A Schur complement for the quantum dimer model on a graph of twelve sites and 22 bonds

The bonds ⟨ij⟩ are 1–2, 1–3, 2–4, 2–5, 2–6, 3–4, 3–6, 3–7, 3–8, 4–5, 4–9, 5–7, 5–9, 5–10, 6–8, 6–10, 6–11, 8–9, 8–10, 9–11, 9–12, 10–12. The states are the coverings of all sites by disjoint bonds. Each way of re-pairing two dimers has amplitude −t, and adds v to the energy of the covering that allows it. Enclose the lowest eigenvalue E₀ for
  (a) t = 1; v = 2
  (b) t = 3; v = −1
  (c) t = 2; v = 5

Bounds, including intermediate ones, are rounded outwards (lower ones down, upper ones up). Percentages come from the rounded numbers as printed.

(a) No off-diagonal element is positive, so by Perron–Frobenius some ground state is nonnegative and has every symmetry. Up to the site permutation (1 12)(2 10)(3 9)(4 8)(5 6)(7 11), the amplitudes (with their weights) are ψ₁ on [1–2 3–4 5–7 6–8 9–11 10–12] (2), ψ₂ on [1–2 3–4 5–7 6–11 8–9 10–12] (1), ψ₃ on [1–2 3–4 5–7 6–11 8–10 9–12] (2), ψ₄ on [1–2 3–7 4–5 6–8 9–11 10–12] (1), ψ₅ on [1–2 3–7 4–5 6–11 8–10 9–12] (2), ψ₆ on [1–2 3–8 4–9 5–7 6–11 10–12] (1), ψ₇ on [1–3 2–4 5–7 6–11 8–10 9–12] (1). The weight w counts the configurations that share an amplitude. H is symmetric for the squared norm Σ wψ², and ⟨H⟩ = Σ wψ(Hψ)/Σ wψ². On the amplitudes, H acts as
  (Hψ)₁ = 6ψ₁ − ψ₂ − ψ₄ − ψ₅
  (Hψ)₂ = −2ψ₁ + 10ψ₂ − 2ψ₃ − ψ₆
  (Hψ)₃ = −ψ₂ + 6ψ₃ − ψ₅ − ψ₇
  (Hψ)₄ = −2ψ₁ + 4ψ₄
  (Hψ)₅ = −ψ₁ − ψ₃ + 4ψ₅
  (Hψ)₆ = −ψ₂ + 2ψ₆
  (Hψ)₇ = −2ψ₃ + 4ψ₇

Single out ψ₆, which has the lowest diagonal entry. Call its index a, and write Hₐₖ for the coefficient of ψₖ in (Hψ)ₐ. The block Q of the other amplitudes has no positive off-diagonal element. So for any positive vector u, it exceeds the diagonal matrix of the ratios dₖ = (Qu)ₖ/uₖ by a sum of squares. Eliminating those amplitudes then proves H ≥ E, if E is below every dₖ and Σₖ HₐₖHₖₐ/(dₖ − E) ≤ Hₐₐ − E. With u = (1, …, 1) the ratios are 3, 6, 3, 2, 2, 2, and E = 1.76 passes:
  1/(6 − 1.76) ≤ 0.2359 ≤ 2 − 1.76 = 0.24.

With u = (1, 2, 1, 1, 1, 1) the ratios are 2, 8, 2, 2, 2, 2, and E = 1.83 passes:
  1/(8 − 1.83) ≤ 0.1621 ≤ 2 − 1.83 = 0.17.

For an upper bound, ψ = (1, 2, 1, 1, 1, 13, 1) has Hψ = (2, 3, 2, 2, 2, 24, 2) and ⟨H⟩ = (4 + 6 + 4 + 2 + 4 + 312 + 2)/(2 + 4 + 2 + 1 + 2 + 169 + 1) = 334/181 ≤ 1.8454. Second-order perturbation theory, Hₐₐ − Σₖ HₐₖHₖₐ/(Hₖₖ − Hₐₐ), gives 2 − 1/8 = 1.875, provably too high.

Hence 1.83 ≤ E₀ ≤ 1.8454, a gap of 10% of the trial energy's depth below the best unsymmetrized configuration (at 2). Numerically (uncertified) E₀ ≈ 1.8442, so the lower bound has 92% of the slack.

(b) Now
  (Hψ)₁ = −3ψ₁ − 3ψ₂ − 3ψ₄ − 3ψ₅
  (Hψ)₂ = −6ψ₁ − 5ψ₂ − 6ψ₃ − 3ψ₆
  (Hψ)₃ = −3ψ₂ − 3ψ₃ − 3ψ₅ − 3ψ₇
  (Hψ)₄ = −6ψ₁ − 2ψ₄
  (Hψ)₅ = −3ψ₁ − 3ψ₃ − 2ψ₅
  (Hψ)₆ = −3ψ₂ − ψ₆
  (Hψ)₇ = −6ψ₃ − 2ψ₇

Single out ψ₂. With u = (1, …, 1) the ratios are −9, −9, −8, −8, −1, −8, and E = −13.59 passes:
  18/(−9 + 13.59) + 18/(−9 + 13.59) + 9/(−1 + 13.59) ≤ 8.5580 ≤ −5 + 13.59 = 8.59.

With u = (6, 6, 4, 4, 3, 4) the ratios are −7, −7, −11, −11, −1, −11, and E = −12.43 passes:
  18/(−7 + 12.43) + 18/(−7 + 12.43) + 9/(−1 + 12.43) ≤ 7.4173 ≤ −5 + 12.43 = 7.43.

For an upper bound, ψ = (7, 13, 7, 4, 4, 3, 4) has Hψ = (−84, −158, −84, −50, −50, −42, −50) and ⟨H⟩ = (−1176 − 2054 − 1176 − 200 − 400 − 126 − 200)/(98 + 169 + 98 + 16 + 32 + 9 + 16) = −2666/219 ≤ −12.1735. Second-order perturbation theory gives −5 − 9 − 9 − 9/4 = −25.25, provably too low.

Hence −12.43 ≤ E₀ ≤ −12.1735, a gap of 3.6% of the trial energy's depth below the best unsymmetrized configuration (at −5). Numerically E₀ ≈ −12.1815, so the lower bound has 97% of the slack.

(c) Now
  (Hψ)₁ = 15ψ₁ − 2ψ₂ − 2ψ₄ − 2ψ₅
  (Hψ)₂ = −4ψ₁ + 25ψ₂ − 4ψ₃ − 2ψ₆
  (Hψ)₃ = −2ψ₂ + 15ψ₃ − 2ψ₅ − 2ψ₇
  (Hψ)₄ = −4ψ₁ + 10ψ₄
  (Hψ)₅ = −2ψ₁ − 2ψ₃ + 10ψ₅
  (Hψ)₆ = −2ψ₂ + 5ψ₆
  (Hψ)₇ = −4ψ₃ + 10ψ₇

Single out ψ₆. With u = (1, …, 1) the ratios are 9, 17, 9, 6, 6, 6, and E = 4.67 passes:
  4/(17 − 4.67) ≤ 0.3245 ≤ 5 − 4.67 = 0.33.

With u = (1, 3, 1, 1, 1, 1) the ratios are 5, 67/3, 5, 6, 6, 6, and E = 4.77 passes:
  4/(67/3 − 4.77) ≤ 0.2278 ≤ 5 − 4.77 = 0.23.

For an upper bound, ψ = (1, 3, 1, 1, 1, 27, 1) has Hψ = (5, 13, 5, 6, 6, 129, 6) and ⟨H⟩ = (10 + 39 + 10 + 6 + 12 + 3483 + 6)/(2 + 9 + 2 + 1 + 2 + 729 + 1) = 1783/373 ≤ 4.7802. Second-order perturbation theory gives 5 − 1/5 = 4.8, provably too high.

Hence 4.77 ≤ E₀ ≤ 4.7802, a gap of 4.6% of the trial energy's depth below the best unsymmetrized configuration (at 5). Numerically E₀ ≈ 4.7776, so the lower bound has 75% of the slack.